Width of the second band of the optical lattice −8 cos 2x

An atom on the infinite line has H = −d²/dx² + V with V = −8 cos 2x, of period π, in recoil units. Bound the width of band 2, counting the lowest as 1.

Bounds are rounded outwards (lower ones down, upper ones up). Percentages, and bounds on the width for this V, come from the printed numbers.

V is even, so by Floquet theory gap n lies between the levels aₙ and bₙ that grow out of cos nx and sin nx. Band 2 runs from max(a₁, b₁) to min(a₂, b₂), and bounding all four as below shows that these are b₁ and b₂. Adding the amplitudes gives V ≥ v = −8.

b₁ is the lowest level among sin x, sin 3x, sin 5x, …, where
V sin x = 4 sin x − 4 sin 3x
V sin 3x = −4 sin x − 4 sin 5x
V sin 5x = −4 sin 3x − 4 sin 7x
Twice the mean of f(H − E)g, for f and g up to sin 5x, is the matrix

  [5 − E, −4, 0]
  [−4, 9 − E, −4]
  [0, −4, 25 − E]

At E = 2.3214 its pivots in Gaussian elimination (exact in sign) are 2.68, 0.705 and −0.00580. As one is negative, min–max gives b₁ < 2.3214. On the omitted waves H − E ≥ q² + v − E, where q ≥ 7 is the wave number. So the Schur complement is at least the matrix minus Σ uuᵀ/(q² + v − E), with u each wave's column of couplings. For the lower bound take E = 2.3173:

omitted | u | denominator
sin 7x | (0, 0, −4) | 49 − 8 − 2.3173 = 38.6827

The entries that change are
(3, 3): 22.6827 − 16/38.6827 ≈ 22.269078

The pivots become 2.68, 0.719 and 0.00230. As none is negative, b₁ ≥ 2.3173.

b₂ is the lowest level among sin 2x, sin 4x, sin 6x, …, where
V sin 2x = −4 sin 4x
V sin 4x = −4 sin 2x − 4 sin 6x
V sin 6x = −4 sin 4x − 4 sin 8x
Up to sin 6x the matrix is

  [4 − E, −4, 0]
  [−4, 16 − E, −4]
  [0, −4, 36 − E]

At E = 2.7473 its pivots are 1.25, 0.480 and −0.0606. As one is negative, b₂ < 2.7473. For the lower bound take E = 2.7468:

omitted | u | denominator
sin 8x | (0, 0, −4) | 64 − 8 − 2.7468 = 53.2532

The entries that change are
(3, 3): 33.2532 − 16/53.2532 ≈ 32.95275

The pivots become 1.25, 0.486 and 0.0231. As none is negative, b₂ ≥ 2.7468.

So 0.4254 ≤ b₂ − b₁ ≤ 0.43. With other numbers of waves in each sector:

waves | b₁ | b₂ | uncertainty/width | time
1 | [−1.5, 5.1] | [1.5, 4.1] | 2145% | 2 ms
2 | [2.20, 2.53] | [2.733, 2.789] | 90% | 2 ms
3 | [2.3173, 2.3214] | [2.74683, 2.74723] | 1.0% | 2 ms
4 | [2.318006, 2.318023] | [2.7468809, 2.7468820] | 0.0042% | 2 ms
5 | [2.31800816, 2.31800820] | [2.74688102, 2.74688103] | 1.2×10⁻⁵% | 2 ms

The width therefore lies in [0.42887282, 0.42887287], about 14% of the free value 4 − 1. Against b₂ ≈ 2.7468810, the upper bound from three waves, 2.7472219, is 0.0003409 too high and the lower one, 2.7468304, is 0.0000506 too low. Aronszajn's projection of V − v on the same waves leaves it 0.0000296 too low.

A band's Wannier function is centred on x = 0 if its two edges have the same parity, and on π/2 otherwise (Kohn, Zak). Certified with up to 24 waves, and rounded outwards:

band | bottom | top | centre
1 | a₀ ≥ −4.281 | a₁ ≤ −4.259 | 0
2 | b₁ ≥ 2.318 | b₂ ≤ 2.747 | 0
3 | a₂ ≥ 6.829 | a₃ ≤ 9.262 | 0
4 | b₃ ≥ 10.671 | b₄ ≤ 16.453 | 0

Changing one amplitude:

amplitude of cos 2x | width of band 2
−2 | [2.05, 2.06]
−4 | [1.29, 1.30]
−8 | [0.428, 0.429]
−16 | [0.0465, 0.0466]